Forces and potentials from energy bounds for ¹Σ⁺ and ³Σ⁺ in two electrons on charges 3/4 and 1/2 at R = 6 bohr

Two electrons move in the continuum around fixed point charges: X(1) and X(2) are a distance R apart, where R = 6. In atomic units Ĥ = h₁ + h₂ + 1/r₁₂, with h = −∇²/2 − (3/4)/r_X(1) − (1/2)/r_X(2). Energies omit the Coulomb energy among the centres, (3/8)/6 = 0.0625. The point group is C∞v, of whose rotations about the z axis only multiples of 45° are used to sort the states. In each of the sectors ¹Σ⁺ (totally symmetric) and ³Σ⁺, the levels are E₀ ≤ E₁ ≤ …, with each multiplet counted once. What does an enclosure of E₀ prove about the exact state?

Bounds are rounded outwards (lower ones and ρ down, upper ones up), and the factor 2λ + 2c − s is rounded up. Relative widths come from the printed numbers.

Certified lower bounds on the levels of h include −0.3670 (1σ), −0.2422 (2σ), −0.1218 (3σ) and −0.1084 (4σ). Their sums bound the levels of Ĥ, as the repulsion is positive. Bazley's projection, 1/r₁₂ ≥ (Q r₁₂ Q)⁻¹ with Q spanned by the pairs of 35 orbitals, restores part of it:

sector | some low configurations without repulsion | Bazley's E₀ ≥ | Bazley's E₁ ≥
¹Σ⁺ | (1σ)² −0.7340, 1σ 2σ −0.6092, 1σ 3σ −0.4888 | −0.4602 | −0.4073
³Σ⁺ | 1σ 2σ −0.6092, 1σ 3σ −0.4888, 1σ 4σ −0.4754 | −0.4505 | −0.4073

A normalized ψ of K correlated Gaussians has λ = ⟨Ĥ⟩ and r = (Ĥ − λ)ψ. Even with half its kinetic energy, h is certified to stay above −0.69. So with T the electrons' kinetic energy and any s > 0, Ĥ + c ≥ (T + s)/2 for c = 1.38 + s/2. Given ρ ≤ E₁ and μ ≥ ⟨r|(Ĥ + c)⁻¹|r⟩, the weighted Temple inequality bounds λ − E₀ by ε = μ(ρ + c)/(ρ − λ). Where Bazley's bound on E₀ is closer, ε is the distance to that. The part χ of ψ orthogonal to the exact state lies above ρ and has ⟨χ|Ĥ − E₀|χ⟩ ≤ ε, so ‖χ‖² ≤ b = ε/(ρ − λ) and ⟨χ|T|χ⟩ ≤ τ = 2ε + (2λ + 2c − s)b. By hydrogen's inequality ⟨χ|1/r|χ⟩ ≤ ‖χ‖‖∇χ‖, its 1/r₁₂ is at most √(bτ), and its Σ1/r over both electrons twice that. For an operator A ≥ 0, √⟨A⟩ obeys the triangle inequality, so the exact mean lies between the two values (√⟨ψ|A|ψ⟩ ± √⟨χ|A|χ⟩)², once the larger is divided by 1 − b. Each step is rounded outwards, with μ covering the rounding of λ, and each ± has one more unit in its last digit for the rounding of the root before it.

¹Σ⁺ has ρ = −0.408, s = 0.5 and c = 1.63. Some smaller bases give:

K | λ | μ | ε | b | τ | √(T in ψ) ± √τ | exact T
32 | −0.45810 | 0.000192 | 0.00210 | 0.0420 | 0.0819 | 0.608 ± 0.288 | [0.10, 0.84]
64 | −0.458175 | 2.12×10⁻⁵ | 0.000517 | 0.0104 | 0.0203 | 0.608 ± 0.144 | [0.21, 0.58]
128 | −0.4581831 | 1.56×10⁻⁶ | 0.0000380 | 0.000758 | 0.00148 | 0.6082 ± 0.0386 | [0.324, 0.419]

At K = 256 (24 s), λ = −0.45818363 and μ = 1.73×10⁻⁷. Rounding up, ε = 0.00000422, b = 0.00000422/0.05018363 = 8.41×10⁻⁵, τ = 2·0.00000422 + 1.85·8.41×10⁻⁵ = 0.000165 and √(bτ) = 0.000118.

A | mean in ψ | its root ± √(bound in χ) | exact mean | relative width
T | 0.36987 | 0.6082 ± 0.0130 | [0.354, 0.386] | 8.7%
1/r₁₂ | 0.16390 | 0.4048 ± 0.0110 | [0.155, 0.173] | 11%
Σ1/r_X(1) | 0.90361 | 0.9506 ± 0.0155 | [0.874, 0.934] | 6.6%
Σ1/r_X(2) | 0.62851 | 0.7928 ± 0.0155 | [0.604, 0.654] | 8.0%

³Σ⁺ has ρ = −0.408, s = 0.5 and c = 1.63. Some smaller bases give:

K | λ | μ | ε | b | τ | √(T in ψ) ± √τ | exact T
32 | −0.44898 | 0.000119 | 0.00152 | 0.0371 | 0.0725 | 0.639 ± 0.271 | [0.13, 0.87]
64 | −0.449030 | 1.23×10⁻⁵ | 0.000367 | 0.00895 | 0.0175 | 0.639 ± 0.134 | [0.25, 0.61]
128 | −0.4490354 | 1.04×10⁻⁶ | 0.0000310 | 0.000756 | 0.00148 | 0.6388 ± 0.0386 | [0.360, 0.460]

At K = 256 (23 s), λ = −0.44903580 and μ = 1.58×10⁻⁷. Rounding up, ε = 0.00000471, b = 0.00000471/0.04103580 = 0.000115, τ = 2·0.00000471 + 1.87·0.000115 = 0.000225 and √(bτ) = 0.000161.

A | mean in ψ | its root ± √(bound in χ) | exact mean | relative width
T | 0.40803 | 0.6388 ± 0.0151 | [0.389, 0.428] | 9.6%
1/r₁₂ | 0.14663 | 0.3829 ± 0.0128 | [0.136, 0.157] | 14%
Σ1/r_X(1) | 0.90066 | 0.9490 ± 0.0181 | [0.866, 0.936] | 7.8%
Σ1/r_X(2) | 0.65641 | 0.8102 ± 0.0181 | [0.627, 0.687] | 9.1%

The total energy E is E₀ ∈ [λ − ε, λ] plus the centres' own 0.0625. The virial theorem gives the force on a uniform stretch, −R dE/dR = E + ⟨T⟩:

state | E | E + ⟨T⟩ | dE/dR | the frame tends to
¹Σ⁺ | [−0.3957, −0.3956] | [−0.0417, −0.0096] | [0.0016, 0.0070] | shrink
³Σ⁺ | [−0.3866, −0.3865] | [0.0024, 0.0415] | [−0.0070, −0.0004] | expand

The exact means are ordered (with overlapping ones in braces) as follows.
T: ¹Σ⁺ < ³Σ⁺
1/r₁₂: {³Σ⁺, ¹Σ⁺}
Σ1/r_X(1): {³Σ⁺, ¹Σ⁺}
Σ1/r_X(2): {¹Σ⁺, ³Σ⁺}